Two-sided bounds on the three lowest triplet M = 1 levels of charges −1, −1, +2 with masses 1, 1, ∞ in a plane

Particles 1, 2 and 3 have charges −1, −1, +2 and masses 1, 1, ∞, and move in a continuous plane, with 1/r potentials. The first two are identical, with spin ½. With ħ = 1,
H = p₁²/2 + p₂²/2 − 2/r₁ − 2/r₂ + 1/r₁₂,
where r₁ and r₂ are measured from particle 3.
The triplet M = 1 sector has angular momentum 1 and antisymmetry in the positions of 1 and 2. Its continuum starts at E∞ = −8, the 1s energy of the pair (1, 3). Enclose its lowest levels E₁ ≤ E₂ ≤ E₃, relative to the binding energies Bₖ = E∞ − Eₖ.

Bounds and the final ranges are rounded outwards (lower ends down, upper ends up). Gaps, shortfalls and percentages come from the printed numbers, unless stated otherwise.

Dropping the repulsion. Removing the positive term 1/r₁₂ lowers every level and leaves the hydrogenic energies −2/(n₁ − ½)² − 2/(n₂ − ½)², of which those with both particles above 1s lie in the continuum. So E₁ ≥ −8.88889 (1s2p), E₂ ≥ −8.32000 (1s3p), E₃ ≥ −8.16327 (1s4p) and E₄ ≥ −8.09877 (1s5p). These products are antisymmetrized. The radial functions begin 1s ∝ exp(−4r), 2p ∝ r exp(−(4/3)r), 3p ∝ r(1 − (8/15)r) exp(−0.8r), 4p ∝ r(1 − 0.762r + 0.109r²) exp(−(4/7)r) and 5p ∝ r(1 − (8/9)r + 0.198r² − 0.0117r³) exp(−(4/9)r).

Bazley's projection. Part of the repulsion can be put back: summed over the lowest j of these states, Cauchy–Schwarz gives 1/r₁₂ ≥ Σ |m⟩(D⁻¹)ₘₙ⟨n| with Dₘₙ = ⟨m|r₁₂|n⟩. For 1s2p, 1s3p, 1s4p and 1s5p,
D ≈ [1.54, −0.540, −0.230, −0.140; −0.540, 4.51, −1.36, −0.568; −0.230, −1.36, 9.01, −2.51; −0.140, −0.568, −2.51, 15.0],
D⁻¹ ≈ [0.690, 0.0957, 0.0366, 0.0162; 0.0957, 0.249, 0.0450, 0.0179; 0.0366, 0.0450, 0.125, 0.0230; 0.0162, 0.0179, 0.0230, 0.0713],
whose diagonal keeps 81%, 80%, 78% and 73% of their mean repulsions 0.852, 0.312, 0.160 and 0.0973. Adding such a matrix, unrounded, to the j energies and diagonalizing gives the bounds below. States left out keep their energies, and are named in brackets where they set a bound.
j | up to | E₁ ≥ | E₂ ≥ | E₃ ≥ | E₄ ≥
1 | 1s2p | −8.32000 (1s3p) | −8.23890 | −8.16327 (1s4p) | −8.09877 (1s5p)
2 | 1s3p | −8.25102 | −8.16327 (1s4p) | −8.09877 (1s5p) | −8.06612 (1s6p)
3 | 1s4p | −8.25064 | −8.09877 (1s5p) | −8.08635 | −8.06612 (1s6p)
4 | 1s5p | −8.25040 | −8.08637 | −8.06612 (1s6p) | −8.04734 (1s7p)
5 | 1s6p | −8.25025 | −8.08637 | −8.04734 (1s7p) | −8.04314
6 | 1s7p | −8.25017 | −8.08637 | −8.04314 | −8.03556 (1s8p)
7 | 1s8p | −8.25011 | −8.08636 | −8.04314 | −8.02769 (1s9p)
8 | 1s9p | −8.25007 | −8.08636 | −8.04314 | −8.02578
9 | 1s10p | −8.25004 | −8.08636 | −8.04314 | −8.02578

Temple and Lehmann. Take the bound on E₄, rounded down, as ρ = −8.0258. No level lies between E₃ and ρ, so (H − E₃)(H + 8.0258) ≥ 0. Any ψ with ⟨H⟩ < −8.0258 and variance σ² then gives E₃ ≥ ⟨H⟩ − σ²/(−8.0258 − ⟨H⟩). Temple's bound uses the third Rayleigh–Ritz function, and Lehmann's the function that maximizes the right-hand side, among
ψ = [w₂P(Ω) + w₁P(Ω − 2)] exp(−4r₁ − 0.22r₂) + [w₂P(Ω − 2) + w₁P(Ω − 3)] exp(−4r₁ − 0.94r₂) + w₂P(Ω − 2) exp(−4.6r₁ − 4.6r₂) − (1 ↔ 2),
where wⱼ = xⱼ + iyⱼ, and each P(n) is a polynomial of degree n in r₁, r₂, r₁₂ (absent for n < 0). In a plane 1/r isn't square-integrable, so ‖Hψ‖ is finite only if the poles cancel. P is therefore restricted so that each term has the logarithmic slopes −4 in r₁, −4 in r₂ and 1 in r₁₂ at every contact where it doesn't vanish. The last is only a convenience, skipped for equal exponents, since the exchange term puts a node at r₁₂ = 0. The first that qualifies is, to three digits,
w₂(1 + r₁₂) exp(−4r₁ − 0.22r₂) − (1 ↔ 2).
For φ = w₂ exp(−4r₁ − 0.22r₂), with θᵢ the angle at particle i,
Hφ/φ ≈ −8.0242 − 1.67/r₂ + 1/r₁₂,
[H, r₁₂]φ/φ ≈ −2/r₁₂ + 4 cos θ₁ + 0.22 cos θ₂ + w₁/(w₂r₁₂),
so a factor 1 + r₁₂ cancels φ's pole at r₁₂ = 0. In ψ the exchange term adds a node there, which changes that factor to 1 + (1/3)r₁₂. The table gives the Ritz upper bound, that function's variance, the two lower bounds, and the gap from Lehmann to Ritz.
Ω | terms | Ritz | σ² | Temple | Lehmann | gap/B₃ | seconds
2 | 5 | −6.368 | 23.4 | – | – | – | 0.7
3 | 16 | −8.0385 | 0.0515 | −12.1 | −8.0473 | 0.21 | 1
4 | 42 | −8.0408 | 0.00597 | −8.44 | −8.0439 | 0.075 | 2
5 | 90 | −8.0411 | 5.14e-4 | −8.075 | −8.0430 | 0.046 | 4
6 | 164 | −8.04116 | 4.06e-5 | −8.0439 | −8.04181 | 0.016 | 7
7 | 269 | −8.041165 | 1.78e-6 | −8.04129 | −8.041213 | 0.0012 | 10
Up to Ω = 2 the Ritz value exceeds −8.0258, so no lower bound is given. At Ω = 3, by the unrounded values, Lehmann gives up about 0.0029 in ⟨H⟩ to cut σ² from 0.0515 to 1.15e-4. Interval arithmetic certifies −8.041213 ≤ E₃ ≤ −8.041165, and the upper bound gives the scale B₃ ≈ 0.04117.

Lehmann's bound on E₃ at Ω = 5, with other proved values of ρ, each rounded down, and its shortfall from the upper bound −8.041165:
level that ρ bounds, and how | ρ | E₃ ≥ | shortfall/B₃
E₄, Bazley, j = 6 | −8.03556 | −8.0593 | 0.44
E₄, as above | −8.0258 | −8.0430 | 0.045
Taking E∞ for ρ, as if no level lay between, would return −8.019, which exceeds the upper bound and is false.

Level 2. The lower bound on E₃, rounded down, now serves as ρ = −8.0413, with
ψ = [w₂P(Ω) + w₁P(Ω − 2)] exp(−4r₁ − 0.31r₂) + w₂P(Ω − 2) exp(−4.6r₁ − 4.6r₂) − (1 ↔ 2). Its first term has Hφ/φ ≈ −8.04805 − 1.535/r₂ + 1/r₁₂.
Ω | terms | Ritz | σ² | Temple | Lehmann | gap/B₂ | seconds
2 | 5 | −8.057 | 0.0222 | −9.5 | −8.116 | 0.73 | 0.4
3 | 15 | −8.0648 | 0.0518 | −10.3 | −8.082 | 0.21 | 0.7
4 | 37 | −8.0712 | 0.104 | −11.6 | −8.082 | 0.13 | 1
5 | 73 | −8.0764 | 0.0963 | −10.9 | −8.0813 | 0.061 | 1
6 | 126 | −8.0793 | 0.0457 | −9.3 | −8.0813 | 0.025 | 2
7 | 199 | −8.08048 | 0.0152 | −8.47 | −8.08128 | 0.0099 | 5
8 | 295 | −8.08081 | 0.00396 | −8.19 | −8.08127 | 0.0057 | 9
At Ω = 3, by the unrounded values, Lehmann gives up about 0.013 in ⟨H⟩ to cut σ² from 0.0518 to 3.12e-4. So −8.08127 ≤ E₂ ≤ −8.08081, and the upper bound gives the scale B₂ ≈ 0.08081.

Uncertified moments of three trial functions for E₂:
function | Ritz, Ω = 3 | Lehmann, Ω = 3 | Ritz, Ω = 8
⟨r₁⟩ = ⟨r₂⟩ | 6.047 | 9.085 | 4.575
⟨r₁₂⟩ | 11.85 | 17.92 | 8.905
⟨1/r₁₂⟩ | 0.1033 | 0.06041 | 0.1622

Level 1. The lower bound on E₂, rounded down, now serves as ρ = −8.082, with
ψ = [w₂P(Ω) + w₁P(Ω − 2)] exp(−4r₁ − 1.1r₂) + w₂P(Ω − 2) exp(−4.6r₁ − 4.6r₂) − (1 ↔ 2). Its first term has Hφ/φ ≈ −8.605 − 0.35/r₂ + 1/r₁₂.
Ω | terms | Ritz | σ² | Temple | Lehmann | gap/B₁ | seconds
1 | 1 | −8.168 | 0.854 | −18.1 | −18.1 | 44 | 0.07
2 | 5 | −8.213 | 0.109 | −9.05 | −8.57 | 1.6 | 0.1
3 | 15 | −8.224 | 0.0330 | −8.46 | −8.308 | 0.37 | 0.2
4 | 37 | −8.2256 | 0.00614 | −8.269 | −8.244 | 0.081 | 0.3
5 | 73 | −8.22576 | 3.13e-4 | −8.2280 | −8.2270 | 0.0055 | 0.7
6 | 126 | −8.225771 | 2.75e-5 | −8.22597 | −8.225847 | 3.4e-4 | 1
7 | 199 | −8.2257721 | 1.81e-6 | −8.225785 | −8.2257801 | 3.5e-5 | 3
8 | 295 | −8.22577217 | 5.28e-7 | −8.2257759 | −8.2257743 | 9.4e-6 | 9
At Ω = 3, by the unrounded values, Lehmann gives up about 0.025 in ⟨H⟩ to cut σ² from 0.0330 to 0.0127. So −8.2257743 ≤ E₁ ≤ −8.22577217, and the upper bound gives the scale B₁ ≈ 0.2258.

What mattered for E₁. With the space at Ω = 6 restricted in one way at a time, the unrounded bounds lie this far from the unrounded Ritz value at Ω = 8, in units of B₁:
restriction | terms | Ritz above | Lehmann below
full space | 126 | 1.9e-6 | 3.3e-4
without exp(−4.6r₁ − 4.6r₂) | 96 | 7.8e-4 | 0.099
only the factor w₂ | 101 | 3.2e-6 | 6.5e-4
Lifting the cusp conditions, at the price of an infinite variance, takes the Ritz excess from 7.3e-4 to 3.6e-5 at Ω = 4 (55 terms), from 2.7e-5 to 2.4e-6 at Ω = 5 (96 terms) and from 1.9e-6 to 1.6e-7 at Ω = 6 (154 terms).

Bazley's slack. At j = 9, with an eigenvector of about 0.884 1s2p − 0.462 1s3p − 0.057 1s4p − 0.028 1s5p + …, the bound E₁ ≥ −8.25004 falls short of the best upper bound by 0.11 B₁. By the unrounded bounds, adding the single state 2s2p recovers 4.3% of the shortfall, 2s3p 0.36% and 2p3s 0.011%. These gains needn't add, and these states together recover 5.2%.

What follows. Far out, the outer particle feels −1/r, so B = 0.5/ν² defines an effective quantum number ν. The last 3 columns show how far each lower bound falls short of the best upper one, divided by that level's scale.
k | Bₖ | ν | no repulsion | Bazley | Lehmann
1 | 0.22577217 to 0.22577430 | 1.488 to 1.489 | 2.9 | 0.11 | 9.4e-6
2 | 0.08081 to 0.08127 | 2.480 to 2.488 | 3.0 | 0.069 | 0.0057
3 | 0.041165 to 0.041213 | 3.483 to 3.486 | 3.0 | 0.048 | 0.0012